18 free fermions in a nonomino

A B · ·
C D E F
G H I ·

A to I are unit squares. Spinless fermions fill the lowest 18 levels λₙ of the continuum −∇² in their union, which has hard walls. Bound each level and the total energy. Which level is sin πx sin πy?

Bounds are rounded outwards (lower ones down, upper ones up). Gaps and percentages come from the printed bounds.

With area 9, the Li–Yau bound on the sum is 2π×18²/9 ≥ 226.1. Cutting the region into rectangles, and freeing each side that isn't entirely wall, lowers every level. A rectangle's levels are π² times the sum of (half-waves/length)² along x and y:

piece | size | hard on | levels/π²
ABCDGH | 2×3 | left, bottom, top | (1/4)² + (1/3)² = 25/144; (1/4)² + (2/3)² = 73/144; (3/4)² + (1/3)² = 97/144; (3/4)² + (2/3)² = 145/144; (1/4)² + 1 = 17/16; (3/4)² + 1 = 25/16; (5/4)² + (1/3)² = 241/144; (1/4)² + (4/3)² = 265/144; (5/4)² + (2/3)² = 289/144; (3/4)² + (4/3)² = 337/144; (5/4)² + 1 = 41/16; (1/4)² + (5/3)² = 409/144; too high: (7/4)² + (1/3)² = 457/144
EI | 1×2 | bottom, top | 0 + (1/2)² = 1/4; 0 + 1 = 1; 1 + (1/2)² = 5/4; 1 + 1 = 2; 0 + (3/2)² = 9/4; too high: 1 + (3/2)² = 13/4
F | 1×1 | right, bottom, top | (1/2)² + 1 = 5/4; too high: (3/2)² + 1 = 13/4

Hard partitions raise every level:

piece | size | levels/π²
AB | 2×1 | (1/2)² + 1 = 5/4; 1 + 1 = 2; (3/2)² + 1 = 13/4; too high: (1/2)² + 2² = 17/4
CDEGHI | 3×2 | (1/3)² + (1/2)² = 13/36; (2/3)² + (1/2)² = 25/36; (1/3)² + 1 = 10/9; 1 + (1/2)² = 5/4; (2/3)² + 1 = 13/9; 1 + 1 = 2; (4/3)² + (1/2)² = 73/36; (1/3)² + (3/2)² = 85/36; (2/3)² + (3/2)² = 97/36; (4/3)² + 1 = 25/9; (5/3)² + (1/2)² = 109/36; 1 + (3/2)² = 13/4; (5/3)² + 1 = 34/9; (4/3)² + (3/2)² = 145/36; too high: (1/3)² + 2² = 37/9
F | 1×1 | 1 + 1 = 2; too high: 1 + 2² = 5

Crouzeix–Raviart levels μₙ on triangles of diameter at most h give 1/λₙ ≤ 1/μₙ + (0.1893h)² (Liu). This proves λ₂₂ ≥ 39.8, which lets the Lehmann–Goerisch method turn 21 piecewise polynomial Ritz functions into lower bounds. Level by level, there are four lower bounds and two upper ones:

n | ≥ cut | ≥ enclosing 4×3 box | ≥ Liu | ≥ Lehmann | ≤ Ritz | ≤ partitioned
1 | 1.71 | 1.71 | 2.68 | 2.69820 | 2.69821 | 3.57
2 | 2.46 | 3.56 | 5.43 | 5.45482 | 5.45483 | 6.86
3 | 5.00 | 5.00 | 6.96 | 6.99708 | 6.99710 | 10.97
4 | 6.64 | 6.64 | 10.27 | 10.35147 | 10.35150 | 12.34
5 | 9.86 | 6.85 | 10.71 | 10.77910 | 10.77912 | 12.34
6 | 9.93 | 9.93 | 12.50 | 12.57094 | 12.57096 | 14.26
7 | 10.48 | 10.48 | 14.43 | 14.52061 | 14.52063 | 19.74
8 | 12.33 | 10.96 | 15.30 | 15.40111 | 15.40113 | 19.74
9 | 12.33 | 12.33 | 19.30 | 19.49277 | 19.49281 | 19.74
10 | 15.42 | 14.25 | 19.47 | 19.64334 | 19.64337 | 20.02
11 | 16.51 | 15.42 | 19.60 | 19.73920 | 19.73921 | 23.31
12 | 18.16 | 16.51 | 23.44 | 23.72095 | 23.72105 | 26.60
13 | 19.73 | 18.16 | 24.40 | 24.63452 | 24.63468 | 27.42
14 | 19.80 | 19.73 | 26.26 | 26.58538 | 26.58558 | 29.89
15 | 22.20 | 19.80 | 28.00 | 28.31385 | 28.31423 | 32.08
16 | 23.09 | 20.01 | 29.23 | 29.60321 | 29.60377 | 32.08
17 | 25.29 | 23.09 | 29.55 | 29.93327 | 29.93371 | 37.29
18 | 28.03 | 23.30 | 32.71 | 33.13243 | 33.13390 | 39.76

Below, bracketing sums the cut and partitioned columns, and the finer Liu row and the last row sum theirs. The other rows are separate runs. Rows with a polynomial degree use Lehmann–Goerisch and Ritz, on meshes that are plain or graded towards the re-entrant corners. Liu's totals are compared with the last upper bound.

method | size | total ≥ | total ≤ | gap/upper | time
bracketing | 3 and 3 pieces | 258 | 389 | 34% | –
Liu, h = 0.35 | 404 edges | 289.7 | – | 13% | 60 ms
Liu, h = 0.088 | 6800 edges | 330.2 | – | 1.0% | 1.0 s
degree 2 | 117 functions | no bound, as Ritz value 21 is 41.31 | 350.3 | – | 9 ms
degree 3 | 283 functions | 329.8 | 334.7 | 1.5% | 40 ms
degree 3, graded | 487 functions | 331.6 | 334.3 | 0.81% | 50 ms
degree 5, graded | 1991 functions | 333.5722 | 333.5758 | 0.0011% | 0.2 s

The function sin πx sin πy vanishes on every grid line, so 2π² = 19.739… is an exact level. Only the enclosure of λ₁₁ contains it, so it is that level, and simple. It has 9 nodal domains, where Courant's theorem allows 11.